Slicing a valley into transverse oscillators

(a) A particle in two dimensions has H = −∇² + V with V = x⁴/2 + 3x + (x⁴ + 3)²y² (ħ²/2m = 1). E₀ is its lowest energy. Bound E₀ from below by solving for y at fixed x, and from above by a trial state.
(b) As in (a), with V = x⁴ + 3x + (x⁴ + 3)²y².

Bounds are rounded outwards (lower ones down, upper ones up). Gaps and percentages come from the rounded numbers as printed.

(a) At fixed x the y oscillator has energy at least x⁴ + 3. So E₀ is at least the lowest level of a particle on the line, for which now V = 3x⁴/2 + 3x + 3. For real W(x), integrating ‖ψ′ + Wψ‖² by parts gives H = A†A + U, with A = d/dx + W and U = V + W′ − W². As A†A ≥ 0, E₀ ≥ inf U, and a number lies under U if the difference can be written with no negative term.

With W = ax², U = (3/2 − a²)x⁴ + (2a + 3)x + 3, and inf U is largest near a = −1.14. For W = −x²,
  W′ = −2x and W² = x⁴
  U = x⁴/2 + x + 3
  U − 19/8 = x⁴/2 + x + 5/8 = (1/2)(x² − 1/2)² + (1/2)(x + 1)² ≥ 0
so E₀ ≥ 19/8 > 2.37.

With W = bx² + a, U = (3/2 − b²)x⁴ − 2abx² + (2b + 3)x + 3 − a², and inf U is largest near a = 0.249 and b = −1.22. For W = 3/10 − 6x²/5,
  W′ = −12x/5 and W² = 36x⁴/25 − 18x²/25 + 9/100
  U = 3x⁴/50 + 18x²/25 + 3x/5 + 291/100
  U − 11/4 = 3x⁴/50 + 18x²/25 + 3x/5 + 4/25 = (9/16)(x + 8/15)² + 3x⁴/50 + 63x²/400 ≥ 0
so E₀ ≥ 11/4 = 2.75.

With W = kx² + bx + a, U = (3/2 − k²)x⁴ − 2bkx³ − (2ak + b²)x² + (−2ab + 2k + 3)x − a² + b + 3, and inf U is largest near a = 0.826, b = 0.917 and k = −0.818. For W = −3x²/4 + x + 7/8,
  W′ = 1 − 3x/2 and W² = 9x⁴/16 − 3x³/2 − 5x²/16 + 7x/4 + 49/64
  U = 15x⁴/16 + 3x³/2 + 5x²/16 − x/4 + 207/64
  U − 16/5 = 15x⁴/16 + 3x³/2 + 5x²/16 − x/4 + 11/320 = (15/16)(x² + 4x/5 − 1/6)² + x²/40 + 1/120 ≥ 0
so E₀ ≥ 16/5 = 3.2.

Upper bound, in the plane. Under ψ², let x and y be independent Gaussians with variances α and β, and means x₀ and 0. The Gaussian has ⟨H⟩ = 1/(4α) + 1/(4β) + x₀⁴/2 + 3x₀²α + 3α²/2 + 3x₀ + β(x₀⁸ + 28x₀⁶α + 210x₀⁴α² + 420x₀²α³ + 6x₀⁴ + 105α⁴ + 36x₀²α + 18α² + 9), and α = 1/5, β = 3/20 and x₀ = −2/5 give E₀ ≤ 5/4 + 5/3 − 1289/1250 + 3506787/1953125 < 3.69.

So 3.20 ≤ E₀ ≤ 3.69, a gap of 8.2% of the zero-point energy (5.99). Numerically (uncertified) E₀ ≈ 3.419. On the same scale the lower bounds 2.37, 2.75 and 3.20 miss it by 18%, 11% and 3.7%, and the upper by 4.5%. The problem on the line has its level near 3.379, so slicing causes 18% of the best lower bound's miss.

(b) At fixed x the y oscillator has energy at least x⁴ + 3. So E₀ is at least the lowest level of a particle on the line, for which now V = 2x⁴ + 3x + 3.

With W = ax², U = (2 − a²)x⁴ + (2a + 3)x + 3, and inf U is largest near a = −1.39. For W = −4x²/3,
  W′ = −8x/3 and W² = 16x⁴/9
  U = 2x⁴/9 + x/3 + 3
  U − 14/5 = 2x⁴/9 + x/3 + 1/5 = (2/9)(x² − 1/2)² + (2/9)(x + 3/4)² + 7/360 ≥ 0
so E₀ ≥ 14/5 = 2.8.

With W = kx² + bx + a, U = (2 − k²)x⁴ − 2bkx³ − (2ak + b²)x² + (−2ab + 2k + 3)x − a² + b + 3, and inf U is largest near a = 0.753, b = 1.03 and k = −0.872. For W = −9x²/10 + 9x/10 + 7/10,
  W′ = 9/10 − 9x/5 and W² = 81x⁴/100 − 81x³/50 − 9x²/20 + 63x/50 + 49/100
  U = 119x⁴/100 + 81x³/50 + 9x²/20 − 3x/50 + 341/100
  U − 17/5 = (x + 3/4)²[(341/500)(x − 15/124)² + 127x²/250] + (9/496)(x + 59/120)² ≥ 0
so E₀ ≥ 17/5 = 3.4.

Upper bound, in the plane. The Gaussian has ⟨H⟩ = 1/(4α) + 1/(4β) + x₀⁴ + 6x₀²α + 3α² + 3x₀ + β(x₀⁸ + 28x₀⁶α + 210x₀⁴α² + 420x₀²α³ + 6x₀⁴ + 105α⁴ + 36x₀²α + 18α² + 9), and α = 1/5, β = 3/20 and x₀ = −2/5 give E₀ ≤ 5/4 + 5/3 − 539/625 + 3506787/1953125 < 3.85.

So 3.40 ≤ E₀ ≤ 3.85, a gap of 7.9% of the zero-point energy (5.71). Numerically (uncertified) E₀ ≈ 3.664. On the same scale the lower bounds 2.80 and 3.40 miss it by 15% and 4.6%, and the upper by 3.3%. The problem on the line has its level near 3.634, so slicing causes 11% of the best lower bound's miss.